Onsager's bound for 65 ions in an anisotropic harmonic trap

65 classical point ions move in three dimensions: 25 of kind A (charge q = 1), 25 of kind B (charge q = 2) and 15 of kind C (charge q = 4). A pair at distance r has the energy qq′/r, and the trap gives each particle q(x² + 2y² + 2z²)/2. Enclose the lowest energy E₀.

Bounds are rounded outwards (lower ones down, upper ones up), and the balanced spring constants down. Gaps come from the printed bounds.

Onsager's idea is to smear each charge over a ball of radius a. By Newton's theorem that can only lower the repulsions, and it adds the self-energy 3q²/(5a). The result is a charged fluid, whose energy is convex in its density, so it can't lie below the fluid's equilibrium.

The fluid. A uniform ellipsoid with charge Q = 135 cancels the trap if its semi-axes have the product 3Q/5 = 81 and its depolarizing factors are 1/5, 2/5 and 2/5. The semi-axes X, Y, Z = 6.27896, 3.5917, 3.5917 balance spring constants of 0.99999, 1.99998, 1.99998, just below the true ones, which keeps the bound valid. Its energy is 0.9Q² R_F(X², Y², Z²) = 16402.5 × 0.2247556 ≈ 3686.55, with Carlson's elliptic integral.

Smearing also raises a particle's trap energy by (1/2)qa². The two costs are least at a³ = (3/5)q, when the ball has the fluid's density, and then total 0.9q²/a. The table uses the unrounded a.
kind | a | cost each | cost in all
A | 0.8434 | 1.06707 | 26.68
B | 1.0627 | 3.38773 | 84.69
C | 1.3389 | 10.75537 | 161.33
Subtracting 272.70 gives E₀ ≥ 3413.85.

The best of 300 numerical descents gives 3413.85 ≤ E₀ ≤ 3417.21. Smearing adds 36.36 to each of its second moments Σqx², which the table compares with the fluid's.
axis | fluid's edge | farthest particle | fluid's moment | crystal's | smeared crystal's
x | 6.28 | 5.66 | 1064 | 1028 | 1064
y | 3.59 | 2.73 | 348.3 | 312.6 | 349.0
z | 3.59 | 2.92 | 348.3 | 312.5 | 348.9

Overlapping balls account for 13.7% of the gap (uncertified, from unrounded values): 13 AA pairs within 1.69, the closest at 1.32 (0.3%); 65 AB pairs within 1.91, the closest at 1.55 (1.7%); 46 AC pairs within 2.18, the closest at 1.79 (2.5%); 31 BB pairs within 2.13, the closest at 1.72 (2.0%); 58 BC pairs within 2.40, the closest at 1.97 (4.3%) and 23 CC pairs within 2.68, the closest at 2.26 (2.9%). The rest is the smeared crystal's energy above the fluid's. Relative to the correlation energy, 269.3, by which the crystal undercuts the 3686.55 of the fluid, the gap is 1.2%. Other shapes, each at its best size, do no better:
smearing | lower bound | gap
hollow spheres | 3400.2 | 6.3%
Gaussian clouds | 3404.6 | 4.7%
balls of one radius, 1.175 | 3406.9 | 3.8%

By the virial theorem the trap holds a third of E₀, so in any ground state its energy is between 1137.95 and 1139.07.